Bottom of the lowest band, from local energies, in an orthorhombic lattice with space group Pnma

A particle in the infinite continuum has H = −∇² + V, where

V = −5 C₁ + 5 C₂ − 4 C₃
C₁ = sin y sin z
C₂ = sin x sin y cos z
C₃ = sin 2x sin y

The coordinates are the phases bᵢ·r of the cell's reciprocal basis, so ∇² = ∂x² + 1.5∂y² + 2∂z², with energies in units of ħ²b₁²/2m. Reciprocal vectors G = (h, j, l) have integer entries, and |G|² = h² + 1.5j² + 2l². Bound the least energy E₀, which is measured from V's mean.

Bounds and percentage ranges are rounded outwards (lower limits down, upper ones up). Percentages come from the printed numbers.

Term by term V ≥ −(5×1 + 5×1 + 4×1) = −14, and subdividing the cell proves V ≥ v = −10.3. To improve on E₀ ≥ −10.3, write H = (∇ + ∇S)†·(∇ + ∇S) + ε, with S real and periodic. Here ε = V + ∇²S − |∇S|² is the local energy of exp(−S). The first term is nonnegative and annihilates exp(−S), so min ε ≤ E₀ ≤ max ε (Barta).

Build S from C₁, C₂ and C₃. Each symmetrized wave C below has −∇²C = tC, so its coefficient in ∇Cᵢ·∇Cⱼ is that in CᵢCⱼ times (tᵢ + tⱼ − t)/2.

wave | t | size at most
C₁ | 3.5 | 1
C₂ | 4.5 | 1
C₃ | 5.5 | 1
C₄ = cos x cos z | 3 | 1
C₅ = cos 2x | 4 | 1
C₆ = sin 2x sin z | 6 | 1
C₇ = cos 2y | 6 | 1
C₈ = cos 2z | 8 | 1
C₉ = cos x cos 2y cos z | 9 | 1
C₁₀ = sin x sin 2z | 9 | 1
C₁₁ = cos 2x cos 2y | 10 | 1
C₁₂ = cos 3x cos z | 11 | 1
C₁₃ = sin 2x cos 2y sin z | 12 | 1
C₁₄ = cos 2x cos 2z | 12 | 1
C₁₅ = cos 2y cos 2z | 14 | 1
C₁₆ = sin x cos 2y sin 2z | 15 | 1
C₁₇ = cos 4x | 16 | 1
C₁₈ = cos 3x cos 2y cos z | 17 | 1
C₁₉ = cos 2x cos 2y cos 2z | 18 | 1
C₂₀ = cos 4x cos 2y | 22 | 1

C₁² = 1/4 − (1/4) C₇ − (1/4) C₈ + (1/4) C₁₅, so |∇C₁|² = 7/8 − (1/8) C₇ + (1/8) C₈ − (7/8) C₁₅
C₁C₂ = (1/4) C₁₀ − (1/4) C₁₆, so ∇C₁·∇C₂ = −(1/8) C₁₀ + (7/8) C₁₆
C₁C₃ = (1/2) C₆ − (1/2) C₁₃, so ∇C₁·∇C₃ = (3/4) C₆ + (3/4) C₁₃
C₂² = 1/8 − (1/8) C₅ − (1/8) C₇ + (1/8) C₈ + (1/8) C₁₁ − (1/8) C₁₄ − (1/8) C₁₅ + (1/8) C₁₉, so |∇C₂|² = 9/16 − (5/16) C₅ − (3/16) C₇ + (1/16) C₈ − (1/16) C₁₁ + (3/16) C₁₄ + (5/16) C₁₅ − (9/16) C₁₉
C₂C₃ = (1/4) C₄ − (1/4) C₉ − (1/4) C₁₂ + (1/4) C₁₈, so ∇C₂·∇C₃ = (7/8) C₄ − (1/8) C₉ + (1/8) C₁₂ − (7/8) C₁₈
C₃² = 1/4 − (1/4) C₇ − (1/4) C₁₇ + (1/4) C₂₀, so |∇C₃|² = 11/8 − (5/8) C₇ + (5/8) C₁₇ − (11/8) C₂₀

For S = s₁C₁ + s₂C₂ + s₃C₃, ε has mean −0.875 s₁² − 0.5625 s₂² − 1.375 s₃², and its terms include C₁ times −5 − 3.5 s₁, C₂ times 5 − 4.5 s₂ and C₃ times −4 − 5.5 s₃.

The coefficients −10/7, 10/9 and −8/11 would make ∇²S cancel V. Tuned for a term-by-term estimate, S = −0.54 C₁ + 0.9 C₂ − 0.031 C₃ gives
ε = −0.712096375 − 3.11 C₁ + 0.95 C₂ − 3.8295 C₃ + 0.048825 C₄ + 0.253125 C₅ − 0.02511 C₆ + 0.188925625 C₇ − 0.087075 C₈ − 0.006975 C₉ − 0.1215 C₁₀ + 0.050625 C₁₁ + 0.006975 C₁₂ − 0.02511 C₁₃ − 0.151875 C₁₄ + 0.002025 C₁₅ + 0.8505 C₁₆ − 0.000600625 C₁₇ − 0.048825 C₁₈ + 0.455625 C₁₉ + 0.001321375 C₂₀.
The waves add up to at most 10.215 in size, so E₀ ≥ −10.93, which is no better than v.

Tuned for the true minimum, S = −0.71 C₁ + 0.55 C₂ − 0.49 C₃ gives
ε = −0.94138125 − 2.515 C₁ + 2.525 C₂ − 1.305 C₃ + 0.471625 C₄ + 0.09453125 C₅ − 0.52185 C₆ + 0.26979375 C₇ − 0.08191875 C₈ − 0.067375 C₉ − 0.097625 C₁₀ + 0.01890625 C₁₁ + 0.067375 C₁₂ − 0.52185 C₁₃ − 0.05671875 C₁₄ + 0.34655625 C₁₅ + 0.683375 C₁₆ − 0.1500625 C₁₇ − 0.471625 C₁₈ + 0.17015625 C₁₉ + 0.3301375 C₂₀.
At (π/2, π/2, π), ε ≈ −4.49, and subdivision proves −4.83 ≤ ε ≤ 4.5 everywhere.

Since min ε is concave in S, it can be maximized numerically, and then proved by subdivision. The listed waves join S in order of their terms' sizes in the last ε above. The shortfall is measured from the upper end of −3.131 ≤ E₀ ≤ −3.130, which Ritz's method and a Schur complement give in 567 fully symmetric functions (the ground state is positive, so it has that symmetry).

waves in S | rounded coefficients of C₁, C₂, C₃ | E₀ ≥ | relative shortfall | time
C₁, C₂ and C₃ | −0.72, 0.55, −0.49 | −4.83 | 54% | 76 ms
+ C₆, C₁₆ | −0.68, 0.54, −0.48 | −4.74 | 51% | 0.2 s
+ C₄, C₁₃, C₁₈ | −0.94, 0.83, −0.49 | −4.22 | 35% | 0.6 s
+ C₇, C₁₅, C₁₇, C₁₉, C₂₀ | −0.98, 0.81, −0.62 | −3.68 | 18% | 0.6 s
+ C₅, C₈, C₉, C₁₀, C₁₁, C₁₂, C₁₄ | −0.99, 0.87, −0.59 | −3.60 | 15% | 0.8 s
+ 20 more from the previous row's ε | −1.1, 0.91, −0.66 | −3.32 | 6.1% | 1.6 s

Second-order perturbation theory gives −5²×(1/4)/3.5 − 5²×(1/8)/4.5 − 4²×(1/4)/5.5 ≈ −3.207, which is provably too low, by 2.4% to 2.5% of |E₀|.

Scale V by λ, and compare the first row's bound and relative shortfall with those of the Schur complement on the 6 functions of least t, which lowers λV among the rest to a floor proved afresh for each λ. Barta's bounds use the unrounded coefficients.

λ | E₀ at most | floor of λV | rounded coefficients in S | Barta | Schur
0.25 | −0.2022 | −2.57 | −0.29, 0.22, −0.17 | −0.554 (174%) | −0.2080 (2.9%)
1 | −3.130 | −10.3 | −0.72, 0.55, −0.49 | −4.83 (54%) | −6.52 (108%)
4 | −25.3 | −41 | −1.5, 1.3, −1.1 | −28.5 (13%) | −43.8 (73%)
16 | −131.8 | −164 | −3.0, 2.8, −2.4 | −137.0 (3.9%) | −197 (49%)

Barta's bound is the higher only at λ = 1, 4 and 16.